From density inequalities to an energy bound: Th⁶⁰⁺

Th⁶⁰⁺ (zinc-like thorium) has 30 electrons and a fixed nucleus, with H = Σᵢ(−½∇ᵢ² − 90/rᵢ) + W (continuum, nonrelativistic, atomic units), where W sums 1/rᵢⱼ over 435 pairs. A state with density ρ has kinetic energy T ≥ K∫ρ^(5/3) with K = 2.235 (Lieb–Thirring, with Frank, Hundertmark, Jex and Nam's constant), and ⟨W⟩ ≥ D(ρ) − C∫ρ^(4/3) with C = 1.68 (Lieb–Oxford), where D is the Hartree energy. Use them to bound Th⁶⁰⁺'s lowest energy E.

Bounds are rounded outwards (lower ones down, upper ones up). Gaps and percentages come from the printed numbers.

The Hartree–Fock determinant [Ar] 3d¹⁰ 4s² ¹S gives E ≤ −21374. It has T = 21375 against K∫ρ^(5/3) = 15829, and a repulsion 280 below its Hartree energy against the allowance C∫ρ^(4/3) = 604 (ρ spherically averaged). So Lieb–Thirring gives away 5546, or 26% of T, and Lieb–Oxford 324.

Without W, Lieb–Thirring gives E ≥ −1.471 × 90² × 30^(1/3) ≥ −37023, where the exact shells give −90²(2/2 + 8/8 + 18/18 + 2/32) ≥ −24807. To keep W, use D(ρ) ≥ ∫Vρ − D(σ), which drops D(ρ − σ) ≥ 0. Here σ is a sum of Gaussians of charges q and radii a, with the potential V = Σq erf(r/a)/r. Then E ≥ 30μ − D(σ) + ∫min[Kρ^(5/3) − Cρ^(4/3) − (90/r − V + μ)ρ], minimized over ρ at each point. With (q, a) = (0.31, 0.0028), (1.9, 0.013), (7.5, 0.041), (20.3, 0.11) and μ = −220, E ≥ −32964. That is still 8157 below the bare shells.

Instead, apply Lieb–Thirring only to a share ε of T, just to tame the concave term, and keep the rest exact. As f(ρ) = εKρ^(5/3) − Cρ^(4/3) ≥ −C²ρ/(4εK), that costs about εT + 30C²/(4εK) = 21375ε + 9.47/ε, which suggests ε ≈ 0.021. The full bound is best at ε = 0.021, which leaves 30 electrons in h = −0.4895∇² − 90/r + V − C²/(0.084K), a shift of about 15.0. Then (q, a) = (1.3, 0.0097), (5.9, 0.04), (19.1, 0.12), (3.7, 0.23) gives D(σ) ≤ 3538.0 (the unrounded sum of self-energies near 69.5, 347, 1213, 23.7 and cross terms near 210, 233, 23.6, 1005, 106, 307) and, per electron, the lower bounds 1s² −3712.5, 2s² −753.2, 2p⁶ −732.2, 3s² −286.5, 3p⁶ −276.9, 3d¹⁰ −259.5, 4s² −155.0, so E ≥ −18464.0 − 3538.0 ≥ −22002.

A better line under f is a tangent to its convex envelope g, taken at the local value of σ: f(ρ) ≥ g(σ) + g′(σ)(ρ − σ). For ε = 0.028, g = f above ρ = (C/(2εK))³ = 2418, where the determinant has about 8.6 electrons. Now h = −0.486∇² − 90/r + V + g′(σ), with (q, a) = (0.14, 0.0048), (1.2, 0.011), (5.9, 0.041), (19.4, 0.12), (3.4, 0.25). The tables give its terms at a few radii (adding V's parts as rounded), and then its filled levels beside the unscreened ones.

r | σ | V | g′(σ)
0.01 | 90300 | 14 + 96 + 159 + 182 + 15 = 466 | 109
0.02 | 20100 | 7 + 59 + 150 + 181 + 15 = 412 | 16.2
0.05 | 5210 | 3 + 24 + 108 + 172 + 15 = 322 | −7.49
0.1 | 1080 | 1 + 12 + 59 + 148 + 15 = 235 | −11.3
0.2 | 146 | 0.7 + 6.0 + 29.5 + 95.2 + 12.6 = 144.0 | −11.3
0.5 | 0.716 | 0.3 + 2.4 + 11.8 + 38.8 + 6.8 = 60.1 | −11.3

subshell | electrons | −90²/(1.944n²) | determinant's orbital energy | level ≥
1s | 2 | −4167 | −3683 | −3650.0
2s | 2 | −1042 | −748 | −746.8
2p | 6 | −1042 | −727 | −728.9
3s | 2 | −463 | −278 | −283.1
3p | 6 | −463 | −268 | −274.3
3d | 10 | −463 | −251 | −257.8
4s | 2 | −260 | −141 | −151.6

With D(σ) ≤ 3529.1 (the unrounded sum of self-energies near 1.63, 52.2, 339, 1251, 18.4 and cross terms near 15.8, 22.6, 25.5, 2.15, 188, 218, 18.4, 1018, 89.3, 268) and ∫[σg′(σ) − g(σ)] ≤ 130.2, E ≥ −18260.2 − 3529.1 − 130.2 ≥ −21920. Other shares, with σ refitted, give:

ε | constant shift: E ≥ | tangent: E ≥ | gain
0.007 | −22599 | −22598 | 1
0.01 | −22257 | −22252 | 5
0.06 | −22601 | −22055 | 546
0.1 | −23535 | −22288 | 1247

Evaluating each step in the determinant splits the gap (uncertified):

step | constant, ε = 0.021 | tangent, ε = 0.028
Lieb–Oxford | 324.0 | 324.0
Lieb–Thirring on εT | 116.5 | 155.3
replacing f by a line | 179.2 | 60.0
D(ρ − σ) | 0.7 | 0.4
the rest (orbital relaxation, mesh and rounding) | 7.6 | 6.3

The pointwise, constant and tangent bounds miss the determinant by 54%, 2.9% and 2.6% of its energy. In the last, Lieb–Oxford causes 59% of the gap. The bound −21920 closes 84% of the bare shells' gap. Onsager's smearing, which needs no share of T, gives the best bound, E ≥ −21636. The pointwise, constant and tangent bounds took 0.2, 0.5 and 3 seconds, but the constant one started from the σ of Onsager's bound, which took 2.